Moment bounds for a ligand-bridged ring of ions of spin 1, 1/2 and 1/2, with a hole

The cluster has seven orbitals and nine electrons, with model parameters in eV:
- ion A: orbitals d₁ and d₂ at ε = −3.4; U = 5, J = 0.8
- ligands L, M and P: orbital p at ε = 0; no interaction
- ions B and C: orbital d₁ at ε = 0; U = 5
Each atom has Σ εᵢnᵢ + U Σ nᵢ↑nᵢ↓, plus Kanamori's (U − 5J/2)nᵢnⱼ − 2J Sᵢ·Sⱼ + J(c†ᵢ↑c†ᵢ↓cⱼ↓cⱼ↑ + h.c.) for each pair of its orbitals. The hopping −t Σσ (c†ᵢσ cⱼσ + h.c.) has t = 1 for A(d₁)–L(p), B(d₁)–L(p), B(d₁)–M(p), C(d₁)–M(p), C(d₁)–P(p) and A(d₁)–P(p).

E(S) is this finite model's lowest energy with total spin S, measured from −4.2 eV, the rounded minimum without hopping. Do high-degree operators on single atoms or bilinears between atoms give the better lower bound?

Bounds are rounded outwards (lower ones down, upper ones up). Gaps and percentages come from the printed numbers, and those marked ≤ are rounded up.

Writing n(s) for n electrons with spin s, the interacting atoms have these lowest energies at and near their fillings:
- A: 1(1/2) at −3.4; 2(0) at −2.6; 2(1) at −4.2; 3(1/2) at 0.8
- B and C: 0(0) at 0; 1(1/2) at 0; 2(0) at 5

Without hopping, a lowest state has 2(1) on A, 1(1/2) on L, 1(1/2) on B, 2(0) on M, 1(1/2) on C and 2(0) on P, at −4.2. With it, numerical eigenvectors give E(1/2) ≤ −3.27613, E(3/2) ≤ −3.38721 and E(5/2) ≤ −0.89414. For certified lower bounds we minimize ⟨H⟩ over symmetric moments that make ⟨X†Y⟩ positive semidefinite for X and Y in one list for the whole cluster, in a state annihilated by Σnᵢ − 9, by the total Sᶻ − S and S⁺, and by operators that lead to an impossible sector. The list always has 1, c, c† and the bilinears within each atom.

One route adds the bilinears between atoms, which gives the D, Q and G conditions. The other makes each interacting atom's density matrix positive, and adds the spin-½ parts of its cubic operators c†cc and quintic ones c†c†ccc, with adjoints, in which just one orbital, a hopping one, appears an odd number of times. For example, with A's orbitals numbered in order, the commutator of c₁↑ with that atom's energy is −3.4c₁↑ + 5n₁↓c₁↑ + 2.6n₂↑c₁↑ + 3.4n₂↓c₁↑ − 0.8S⁻₂c₁↓ + 0.8c†₁↓c₂↓c₂↑. Spin dressing adds Sᶻc↑ + S⁻c↓, with an ion's spin and another atom's hopping electron.

constraints | moments for each S | seconds | E(1/2) ≥ | E(3/2) ≥ | E(5/2) ≥ | gap/|E(3/2)|
atomic density matrices | 114, 114, 114 | 0.3 | −5.270 | −5.136 | −0.89415 | 52%
those + cubic | 158, 158, 158 | 0.4 | −3.999 | −3.498 | −0.89415 | 3.3%
those + cubic + quintic | 190, 190, 190 | 0.4 | −3.996 | −3.498 | −0.89415 | 3.3%
DQG | 595, 595, 595 | 4.0 | −3.2984 | −3.38723 | −0.89415 | ≤0.01%
DQG + atomic density matrices | 600, 600, 600 | 6.5 | −3.2978 | −3.38723 | −0.89415 | ≤0.01%
both routes | 642, 642, 642 | 7.4 | −3.2972 | −3.38723 | −0.89415 | ≤0.01%
both + spin dressing | 860, 860, 860 | 11 | −3.2936 | −3.38723 | −0.89415 | ≤0.01%

For the quartet, which hopping takes down to −3.39 eV, DQG ends within 0.02 meV, while the atomic route leaves 110.79 meV. The trial states put the doublet 111.08 meV above the quartet, and the table proves at least 93.61 meV. These are some uncertified optimal moments for S = 3/2, each rounded on its own, where a hop is Σσ (c†c + h.c.).

mean of | first row | with cubic | DQG | last row | trial state, symmetrized
electrons in A(d₁) | 1.000 | 1.002 | 0.998 | 0.998 | 0.998
electrons in A(d₂) | 1.000 | 1.000 | 1.000 | 1.000 | 1.000
electrons in L(p) | 1.677 | 1.766 | 1.780 | 1.780 | 1.780
electrons in B(d₁) | 1.000 | 0.900 | 0.876 | 0.876 | 0.876
electrons in M(p) | 1.647 | 1.665 | 1.689 | 1.689 | 1.689
spin squared on A | 1.879 | 1.846 | 1.839 | 1.839 | 1.839
spin squared on B | 0.750 | 0.607 | 0.577 | 0.577 | 0.577
hop A(d₁)–L(p) | 0.804 | 0.546 | 0.539 | 0.539 | 0.539
hop L(p)–B(d₁) | 0.906 | 0.761 | 0.761 | 0.761 | 0.761
hop B(d₁)–M(p) | 0.906 | 0.833 | 0.835 | 0.835 | 0.835
spin product of A and B | 0.055 | 0.225 | 0.282 | 0.282 | 0.282

Scaling every hopping changes the comparison as follows, leaving out S = 5/2 (within 1 meV throughout).

S | factor | E(S) ≤ | with cubic | gap | DQG | gap
1/2 | 0.25 | −0.6330 | −0.783 | 24% | −0.6392 | 0.98%
1/2 | 0.5 | −1.4020 | −1.761 | 26% | −1.4129 | 0.78%
1/2 | 2 | −7.9286 | −9.074 | 14% | −7.9576 | 0.37%
1/2 | 4 | −20.0064 | −20.663 | 3.3% | −20.0093 | 0.014%
3/2 | 0.25 | −0.64450 | −0.6842 | 6.2% | −0.64451 | ≤0.01%
3/2 | 0.5 | −1.44122 | −1.5202 | 5.5% | −1.44124 | ≤0.01%
3/2 | 2 | −8.14465 | −8.2353 | 1.1% | −8.14472 | ≤0.01%
3/2 | 4 | −19.07657 | −19.1295 | 0.28% | −19.07660 | ≤0.01%